Is the CCSD density matrix that of any state? HPCS with C–S at 2.6 Å, (8e, 8o)

The model geometry is planar Cs, with these bond lengths in Å: C–S 1.55; C–P 1.66; P–H 1.40. Angles: S–C–P 180°, H–P–C 94°. From there C–S is set to 2.6 Å, the pieces moving rigidly. H is the Coulomb Hamiltonian of 8 electrons in the 8 natural orbitals of a ¹A′ CASSCF/cc-pVDZ solution, with 15 inner orbitals (12 a′, 3 a″) kept full. This finite model is defined by its integrals in double precision, and its lower bounds say nothing about the continuum.

Orbitals (Cs labels; main atomic weights):
1 (a′): σ(C–P); C 2s 46%, P 3p 42%
2 (a″): π(C–P); P 3p 53%, C 2p 46%
3 (a′): σ(C–S); S 3p 43%, C 2p 36%
4 (a′): in-plane π(C–S); S 3p 64%, C 2p 34%
5 (a′): in-plane π*(C–S); C 2p 59%, S 3p 35%
6 (a′): σ*(C–S); S 3p 57%, C 2p 23%
7 (a″): π*(C–P); C 2p 53%, P 3p 47%
8 (a′): σ*(C–P); P 3p 46%, C 2p 25%

The determinant Φ with occupations |22220000⟩ lies at −776.3664 hartree. E is H's lowest singlet eigenvalue, in millihartree (mEh) from there, and −E will be called the correlation energy. Which positivity conditions do the CCSD moments break, and does that take the CCSD energy below E?

Energy bounds are rounded outwards (lower ones down, upper ones up), and the Hartree–Fock, MP2, CCSD and CCSD(T) energies towards E. The bounds' gaps, and the percentages that follow, come from the printed numbers.

⟨H⟩ is linear in the one- and two-electron density matrices (the moments), so its minimum under conditions that every state obeys is a lower bound, here certified in interval arithmetic. The minimizing moments are called the optimum. With annihilators a, occupations n = a†a and their total N, ⟨B†B⟩ ≥ 0 for any linear combination B of monomials aa (D), a†a† (Q) or a†a (G). For aaa (T1) or a†aa (T2), the three-electron terms cancel in ⟨B†B + BB†⟩ ≥ 0. The moments are spin-invariant, and obey the sum rules ⟨X(N − 8)⟩ = ⟨XS_z⟩ = 0 for X = 1 or a†a.

Full CI (924 ¹A′ functions) gives a state Ψ with the leading weights |22220000⟩ 0.610, |22202000⟩ 0.128, |22111100⟩ 0.080, |22020200⟩ 0.040, |22002200⟩ 0.030, |20220020⟩ 0.025. Ψ proves E ≤ −236.08 and is numerically exact, so a lower bound's gap to that is its own slack. MP2, CCSD (iterated from the CISD amplitudes) and CCSD(T) are floating-point values for the same H, on the restricted Hartree–Fock solution that Φ relaxes to. Its HOMO–LUMO gap is 0.38 hartree. In mEh from Φ, it lies at −99.38, MP2 at −163.98, CCSD at −221.11 and CCSD(T) at −229.93. Counted from Hartree–Fock, as is usual, the correlation energy would be only 136.7 mEh, and the shares of −E below would be 1.7 times as large.

The CCSD moments are symmetrized matrix elements between its left (Λ) and right states. They obey the sum rules and give its energy, but since the two states differ, squares need not be positive. Like the optima, they are uncertified. In this selection, n with no arrow counts both spins, and S is an orbital's spin.
rounded mean of | Ψ | CCSD | DQG+T1+T2 | DQG
n₁ | 1.971 | 1.976 | 1.968 | 1.952
n₂ | 1.879 | 1.907 | 1.873 | 1.846
n₃ | 1.718 | 1.804 | 1.717 | 1.738
n₄ | 1.517 | 1.775 | 1.526 | 1.547
n₅ | 0.480 | 0.194 | 0.464 | 0.426
n₆ | 0.288 | 0.229 | 0.298 | 0.318
n₇ | 0.123 | 0.094 | 0.128 | 0.137
n₈ | 0.023 | 0.021 | 0.025 | 0.036
a†₅↑a†₅↓a₄↓a₄↑ | −0.338 | −0.182 | −0.326 | −0.292
a†₆↑a†₆↓a₃↓a₃↑ | −0.239 | −0.142 | −0.241 | −0.236
a†₇↑a†₇↓a₂↓a₂↑ | −0.188 | −0.184 | −0.188 | −0.206
S₅·S₆ | −0.065 | −0.084 | −0.065 | −0.075
S₃·S₄ | −0.065 | −0.085 | −0.065 | −0.074

An eigenvalue is the least value of a condition's mean square over B with coefficients of norm 1. For the CCSD moments:
condition | eigenvalue | its operator B
D | −0.028 | 0.91 a₅↓a₅↑ + 0.21 a₅↓a₄↑ − 0.21 a₅↑a₄↓ + 0.16 a₄↓a₄↑ − 0.10 a₆↓a₅↑ + …
Q | −0.029 | 0.90 a†₄↑a†₄↓ − 0.21 a†₄↑a†₅↓ + 0.21 a†₄↓a†₅↑ + 0.17 a†₅↑a†₅↓ + 0.15 a†₆↑a†₆↓ + …
G | −0.052 | 0.51 a†₄↑a₅↑ + 0.51 a†₄↓a₅↓ − 0.41 a†₃↑a₆↑ − 0.41 a†₃↓a₆↓ + 0.13 n₇↑ + …
T1 | −0.040 | 0.56 a₆↑a₄↓a₄↑ − 0.53 a₅↓a₅↑a₃↑ − 0.44 a₅↓a₄↑a₃↑ + 0.26 a₅↑a₄↓a₃↑ − 0.18 a₆↑a₅↑a₄↓ + …
T2 | −0.090 | 0.37 a†₄↓a₅↓a₃↑ − 0.30 a†₅↓a₆↑a₄↓ + 0.29 a†₄↑a₅↑a₃↑ + 0.29 n₅↓a₆↑ + 0.23 n₅↑a₆↑ + …

CCSD violates D, for example on orbitals 3 [σ(C–S)], 4 [in-plane π(C–S)], 5 [in-plane π*(C–S)] and 6 [σ*(C–S)]. Take B₁ = a₆↑a₄↑ and B₂ = a₅↑a₃↑.
rounded mean of | Ψ | CCSD
B₁†B₁ = n₄↑n₆↑ | 0.076 | 0.064
B₂†B₂ = n₃↑n₅↑ | 0.175 | 0.064
B₁†B₂ = a†₄↑a†₆↑a₅↑a₃↑ | −0.085 | −0.075
In the last column the cross term's size exceeds the Cauchy–Schwarz limit √(0.064×0.064) = 0.064. For B = B₁ + B₂, ⟨B†B⟩ = 0.064 + 0.064 − 2×0.075 = −0.022, against 0.081 in Ψ.

CCSD violates Q, for example on orbitals 3 [σ(C–S)], 4 [in-plane π(C–S)], 5 [in-plane π*(C–S)] and 6 [σ*(C–S)]. Take B₁ = a†₃↑a†₅↑ and B₂ = a†₄↑a†₆↑.
rounded mean of | Ψ | CCSD
B₁†B₁ = (1−n₃↑)(1−n₅↑) = 1 − n₃↑ − n₅↑ + n₃↑n₅↑ | 0.075 | 0.065
B₂†B₂ = (1−n₄↑)(1−n₆↑) = 1 − n₄↑ − n₆↑ + n₄↑n₆↑ | 0.173 | 0.062
B₁†B₂ = a₅↑a₃↑a†₄↑a†₆↑ = a†₄↑a†₆↑a₅↑a₃↑ | −0.085 | −0.075
In the last column the cross term's size exceeds the Cauchy–Schwarz limit √(0.065×0.062) = 0.063. For B = B₁ + B₂, ⟨B†B⟩ = 0.065 + 0.062 − 2×0.075 = −0.023, against 0.078 in Ψ.

CCSD violates G, for example on orbitals 3 [σ(C–S)], 4 [in-plane π(C–S)], 5 [in-plane π*(C–S)] and 6 [σ*(C–S)]. Take B₁ = a†₃↑a₄↓ and B₂ = a†₆↑a₅↓.
rounded mean of | Ψ | CCSD
B₁†B₁ = (1−n₃↑)n₄↓ = n₄↓ − n₃↑n₄↓ | 0.054 | 0.028
B₂†B₂ = n₅↓(1−n₆↑) = n₅↓ − n₅↓n₆↑ | 0.153 | 0.027
B₁†B₂ = a†₄↓a₃↑a†₆↑a₅↓ = a†₄↓a†₆↑a₅↓a₃↑ | 0.001 | −0.043
In the last column the cross term's size exceeds the Cauchy–Schwarz limit √(0.028×0.027) = 0.027. For B = B₁ + B₂, ⟨B†B⟩ = 0.028 + 0.027 − 2×0.043 = −0.031, against 0.209 in Ψ.

CCSD violates T1, for example on orbitals 3 [σ(C–S)], 4 [in-plane π(C–S)], 5 [in-plane π*(C–S)] and 6 [σ*(C–S)]. Take B₁ = a₅↑a₃↓a₃↑ and B₂ = a₆↓a₄↑a₃↑ (braces are anticommutators).
rounded mean of | Ψ | CCSD
{B₁†, B₁} = n₃↑n₃↓n₅↑ + (1−n₃↑)(1−n₃↓)(1−n₅↑) = 1 − n₃↑ − n₃↓ − n₅↑ + n₃↑n₃↓ + n₃↑n₅↑ + n₃↓n₅↑ | 0.193 | 0.036
{B₂†, B₂} = n₃↑n₄↑n₆↓ + (1−n₃↑)(1−n₄↑)(1−n₆↓) | 0.010 | 0.008
{B₁†, B₂} = [n₃↑ + (1−n₃↑)]a†₃↓a†₅↑a₆↓a₄↑ = a†₃↓a†₅↑a₆↓a₄↑ | 0.001 | −0.043
In the last column the cross term's size exceeds the Cauchy–Schwarz limit √(0.036×0.008) = 0.017. For B = B₁ + B₂, ⟨B†B + BB†⟩ = 0.036 + 0.008 − 2×0.043 = −0.042, against 0.205 in Ψ.

CCSD violates T2, for example on orbitals 3 [σ(C–S)], 4 [in-plane π(C–S)], 5 [in-plane π*(C–S)] and 6 [σ*(C–S)]. Take B₁ = a†₃↓a₆↑a₄↑ and B₂ = a†₆↓a₆↑a₅↑.
rounded mean of | Ψ | CCSD
{B₁†, B₁} = (1−n₃↓)n₄↑n₆↑ + n₃↓(1−n₄↑)(1−n₆↑) = n₃↓ − n₃↓n₄↑ − n₃↓n₆↑ + n₄↑n₆↑ | 0.195 | 0.036
{B₂†, B₂} = n₅↑n₆↑(1−n₆↓) + (1−n₅↑)(1−n₆↑)n₆↓ | 0.014 | 0.009
{B₁†, B₂} = [n₆↑ + (1−n₆↑)]a†₄↑a†₆↓a₅↑a₃↓ = a†₄↑a†₆↓a₅↑a₃↓ | 0.001 | −0.043
In the last column the cross term's size exceeds the Cauchy–Schwarz limit √(0.036×0.009) = 0.018. For B = B₁ + B₂, ⟨B†B + BB†⟩ = 0.036 + 0.009 − 2×0.043 = −0.041, against 0.211 in Ψ.

The lower bounds L are:
conditions | L | gap over −E | seconds
DQ | −1496.74 | 534% | 0.2
DQG | −268.67 | 14% | 0.2
DQG+T1 | −250.69 | 6.2% | 0.7
DQG+T1+T2 | −239.62 | 1.5% | 5.4
Each comes with an identity ⟨H⟩ − L = a sum of squares, which holds for any moments that obey the sum rules. Split by condition, the certificates found give, in mEh:
certificate | moments | D | Q | G | T1 | T2 | rounding | ⟨H⟩ − L
DQ | Ψ | 663.10 | 597.54 | – | – | – | 0.02 | 1260.66
DQ | CCSD | 673.60 | 602.03 | – | – | – | 0.00 | 1275.63
DQG | Ψ | 3.96 | 5.83 | 22.79 | – | – | 0.01 | 32.59
DQG | CCSD | 3.97 | 8.35 | 35.25 | – | – | −0.01 | 47.56
DQG+T1 | Ψ | 0.43 | 1.12 | 6.30 | 6.74 | – | 0.02 | 14.61
DQG+T1 | CCSD | 0.42 | 1.63 | 16.37 | 11.16 | – | 0.00 | 29.58
DQG+T1+T2 | Ψ | 0.10 | 0.22 | 1.00 | 0.02 | 2.18 | 0.02 | 3.54
DQG+T1+T2 | CCSD | 0.42 | 1.46 | 5.96 | 0.10 | 10.57 | 0.00 | 18.51

CCSD is at least 14.97 mEh above E (about 6.3% of −E), although no state has its moments. CCSD(T) is at least 6.15 mEh above E (about 2.6% of −E). MP2 is at least 72.10 mEh above E (about 31% of −E).